Stability against breakup of charges (−1, −3, +2, +2) of masses (2, 2, 1.5, 1) in a plane

Four point charges move in a continuous plane, with H = Σ pᵢ²/2mᵢ + Σᵢ<ⱼ qᵢqⱼ/rᵢⱼ and ħ = 1. Particles 1 to 4 have charges −1, −3, +2, +2 and masses 2, 2, 1.5, 1. E is the bottom of the spectrum, at zero total momentum. Labels such as 13 name groups of particles. Is there a bound state, and by how much?

All bounds are rounded outwards (lower ones down, upper ones up). Percentages come from the printed numbers and, except the first trial function's, are rounded down.

By the HVZ theorem the continuum starts at the lowest breakup into two fragments. A trial energy proves binding only against lower bounds on those. A fragment with no attraction counts as 0, and a pair with attraction −g/r and ν = 1/mᵢ + 1/mⱼ has −2g²/ν. Triples are bounded below by a verified local energy (Barta) or by their pairs. Upper bounds come from Gaussians or from their own breakups. Rounded outwards:
13: g = 2, ν = 7/6, energy [−6.858, −6.857]
14: g = 2, ν = 1.5, energy [−5.334, −5.333]
23: g = 6, ν = 7/6, energy [−61.715, −61.714]
24: g = 6, ν = 1.5, energy −48
123: [−61.819, −61.714], not shown to be below its pair 23
124: [−48.096, −48.000], not shown to be below its pair 24
134: [−6.871, −6.857], not shown to be below its pair 13
234: [−75.316, −74.878], at least 21% below its pair 23

The breakups are:
fragments | their charges | energy
234 + 1 | +1, −1 | [−75.316, −74.878]
14 + 23 | +1, −1 | [−67.049, −67.047]
123 + 4 | −2, +2 | [−61.819, −61.714]
13 + 24 | +1, −1 | [−54.858, −54.857]
124 + 3 | −2, +2 | [−48.096, −48.000]
134 + 2 | +3, −3 | [−6.871, −6.857]
12 + 34 | −4, +4 | 0
The lowest is 234 + 1. If the lowest breakup has oppositely charged fragments, their 1/r tail binds them. Here every breakup is of that type. So the system is bound whatever a trial function gives.

A first trial function is exp(−Σ aᵢⱼrᵢⱼ²), with a₁₃ = 0.75, a₁₄ = 1.2, a₂₃ = 40, a₂₄ = 4.2 and the rest zero. Its kinetic energy is Σaν ≈ (0.75 × 7/6 + 1.2 × 1.5 + 40 × 7/6 + 4.2 × 1.5) ≈ 55.6. Each ⟨1/r⟩ is √(2π/Ω), where Ω is the pair's resistance in a network of conductances aᵢⱼ: Ω₁₂ = 0.5990, Ω₁₃ = 0.6017, Ω₁₄ = 0.5475, Ω₂₃ = 0.02474, Ω₂₄ = 0.2148, Ω₃₄ = 0.2346. The potential energy is 3 × 3.239 − 2 × 3.231 − 2 × 3.388 − 6 × 15.94 − 6 × 5.408 + 4 × 5.175 ≈ −110.9. The total, about −55.3, is 27% short of −75.316.

Sums of such Gaussians, with every aᵢⱼ locally optimized as a random search adds terms, under a growing cap on their widths, give in ball arithmetic the upper bounds U. Margins are relative, and rounded down.
Gaussians | U | margin below −75.316 | below −74.878 (no proof) | seconds
1 | −55.4 | −26.5% | −26.1% | 0.02
3 | −70.4 | −6.53% | −5.99% | 0.07
8 | −75.5 | 0.244% | 0.830% | 0.2
20 | −77.286 | 2.61% | 3.21% | 0.7
60 | −77.748 | 3.22% | 3.83% | 2.1
200 | −77.805 | 3.30% | 3.90% | 9.9

U first passes −75.316 with eight Gaussians. The system is bound, by at least 2.48. A separate splitting of H into triples gives E ≥ −81.54, so the binding energy is at most 6.67.

In the last trial state (⟨1/r⟩ is rounded so as to raise the energy, and ⟨r⟩ is uncertified):
pairs | qᵢqⱼ | ⟨1/r⟩ | ⟨r⟩ | ⟨r⟩ of the pair alone
12 | +3 | 3.9527 | 0.407 | –
13 | −2 | 4.4585 | 0.405 | 0.292
14 | −2 | 4.6986 | 0.401 | 0.375
23 | −6 | 18.197 | 0.116 | 0.0972
24 | −6 | 11.374 | 0.193 | 0.125
34 | +4 | 7.0692 | 0.233 | –